Bounds on the strength of the ¹A₁ → ¹B₂ line of proflavine

Proflavine, C₁₃H₁₁N₃, has the SMILES Nc1ccc2cc3ccc(N)cc3nc2c1, whose order numbers its heavy atoms. It is held planar, with these (y, z) in Å and their images under y → −y: N1 (4.80, 1.27), C2 (3.60, 0.58), C3 (3.64, −0.85), C4 (2.49, −1.58), C5 (1.21, −0.94), C6 (0, −1.64), C12 (−2.38, 1.23), C13 (−1.16, 0.51), N14 (0, 1.19), H on N1 (4.81, 2.28), H on N1 (5.68, 0.79). The other hydrogens lie on the outer bisectors, with C–H = 1.09 Å. Ĥ is the Coulomb Hamiltonian of 6 of its 18 valence π electrons (104 electrons in all are frozen) in 10 orbitals: π₇² π₈² π₉² of Hartree–Fock (RHF) in 6-31G, and the 7 virtual π combinations closest to the STO-3G space. Its rounded integrals define a finite-basis problem, not the continuum one. Energies are in mEh, with totals counted from E(RHF) = −661.806 Eh. The Fock levels are π₇ −337 (17% each on C12 and C16), π₈ −268 (17% each on C5 and C7), π₉ −254, π₁₀ 128 (25% on C6), π₁₁ 208 (20% each on C13 and C15), π₁₂ 248 (18% each on C4 and C8), π₁₃ 309 (17% on N14), π₁₄ 334 (18% each on C10 and C2), π₁₅ 448 (12% each on C10 and C2) and π₁₆ 522. Percentages are uncertified weights of orbitals on atoms and, below, of vectors in excitations i → a of the RHF determinant (only the largest are listed). The active orbitals are then relaxed to minimize the mean energy of the two states below (CASSCF), and keep their names.

ψ₀ is the lowest of 2500 ¹A₁ states and ψ₁ the lowest of 2450 ¹B₂ states (in C₂v), ω above it. Bound T = |⟨ψ₁|Σy|ψ₀⟩|, with the sum over electrons, in bohr, and this component's oscillator strength f = ⅔ωT² (ω in Eh), given sharp floors under the next level of each symmetry. The trial pairs φ₀, φ₁ start from the determinant with RHF's occupations and its best combination of single excitations (rank 0/1), and are improved by the Ritz method in their Krylov spaces. Bounds are rounded outwards. Widths are taken from the printed bounds; other table entries, intermediate steps and diagnostics use unrounded values.

As an exception, the bounds on f come from the printed ones on T and ω. The sines s₀ and s₁ and the margin e are rounded up, and the percentage after “at least” down.

ψ₁ is 59% π₈ → π₁₀ and 29% π₉ → π₁₁. The second levels, rounded down and proved by untimed Cholesky factorizations, are β = 121 for ¹A₁ (79% π₉ → π₁₀) and 173 for ¹B₂ (59% π₇ → π₁₀). Filling the highest eigenvalues of y in these orbitals, 6.99, 5.53 and 4.28, with 6 electrons gives ‖Σy‖ ≤ 33.7.

A trial state with mean energy E and spread σ is within an angle tan θ ≤ σ/(β − E) of its target; call the resulting sines s₀ and s₁. Let t = |⟨φ₁|Σy|φ₀⟩|, and let Δ_j = √(‖Σy φ_j‖² − t²) be the size of whatever else the operator makes of φ_j. Splitting each ψ along and across its φ, Cauchy–Schwarz puts T within e = s₁Δ₀ + s₀Δ₁ + s₀s₁‖Σy‖ of t cos θ₀ cos θ₁.

At Krylov 12, tan θ₀ ≤ 0.9837/(121 + 46.596) and tan θ₁ ≤ 3.943/(173 − 128.933), so s₀ = 0.00587 and s₁ = 0.0892. There t = 0.8785, Δ₀ = 4.74 (52% π₉ → π₁₁ and 28% π₈ → π₁₀) and Δ₁ = 5.05 (26% π₈² → π₁₀² and 21% π₈ → π₁₂). So e = 0.0892×4.74 + 0.00587×5.05 + 0.00587×0.0892×33.7 ≈ 0.471, and T lies between 0.9960×0.8785 − e and 0.8785 + e, in [0.40, 1.35]. Temple's corrections σ²/(β − E) are 0.00577 and 0.353, which put ω in [175.17, 175.54] about E₁ − E₀ = 175.529.
trial pair | dimensions | ms | t | Δ₀ | Δ₁ | s₀ | s₁ | T | ω | f
rank 0/1 | 1/11 | 0.7 | 1.354 | 5.37 | 5.85 | no bound, as E > β | – | – | – | –
Krylov 2 | 2/2 | 27 | 1.227 | 4.98 | 5.39 | 0.430 | 0.928 | [0, 22] | [−29, 216] | ≤ 70
Krylov 4 | 4/4 | 51 | 1.098 | 4.73 | 5.08 | 0.136 | 0.558 | [0, 7.0] | [157, 180] | [0, 5.9]
Krylov 6 | 6/6 | 78 | 1.027 | 4.70 | 5.02 | 0.0600 | 0.317 | [0, 3.5] | [171.0, 176.6] | [0, 1.5]
Krylov 8 | 8/8 | 110 | 0.9729 | 4.72 | 5.04 | 0.0296 | 0.209 | [0, 2.4] | [173.7, 175.9] | [0, 0.68]
Krylov 12 | 12/12 | 180 | 0.8785 | 4.74 | 5.05 | 0.00587 | 0.0892 | [0.40, 1.35] | [175.17, 175.54] | [0.01, 0.22]
Krylov 16 | 16/16 | 240 | 0.8516 | 4.75 | 5.05 | 0.000844 | 0.0297 | [0.70, 1.00] | [175.462, 175.502] | [0.057, 0.118]
Krylov 24 | 24/24 | 340 | 0.8704 | 4.74 | 5.05 | 1.22×10⁻⁵ | 0.00653 | [0.839, 0.902] | [175.493, 175.496] | [0.082, 0.096]

At Krylov 24, 99.8% of e comes from the upper state's angle alone; the upper state is 44 below its β, and the lower one 168. T's interval, of first order in the errors, is 7.2% of its middle wide, while ω's, of second order, is 0.0017%. This space has no diffuse or outer correlating orbitals, so the real line can lie far from the model's. The starting pair gives f = 0.226, at least 135% too high.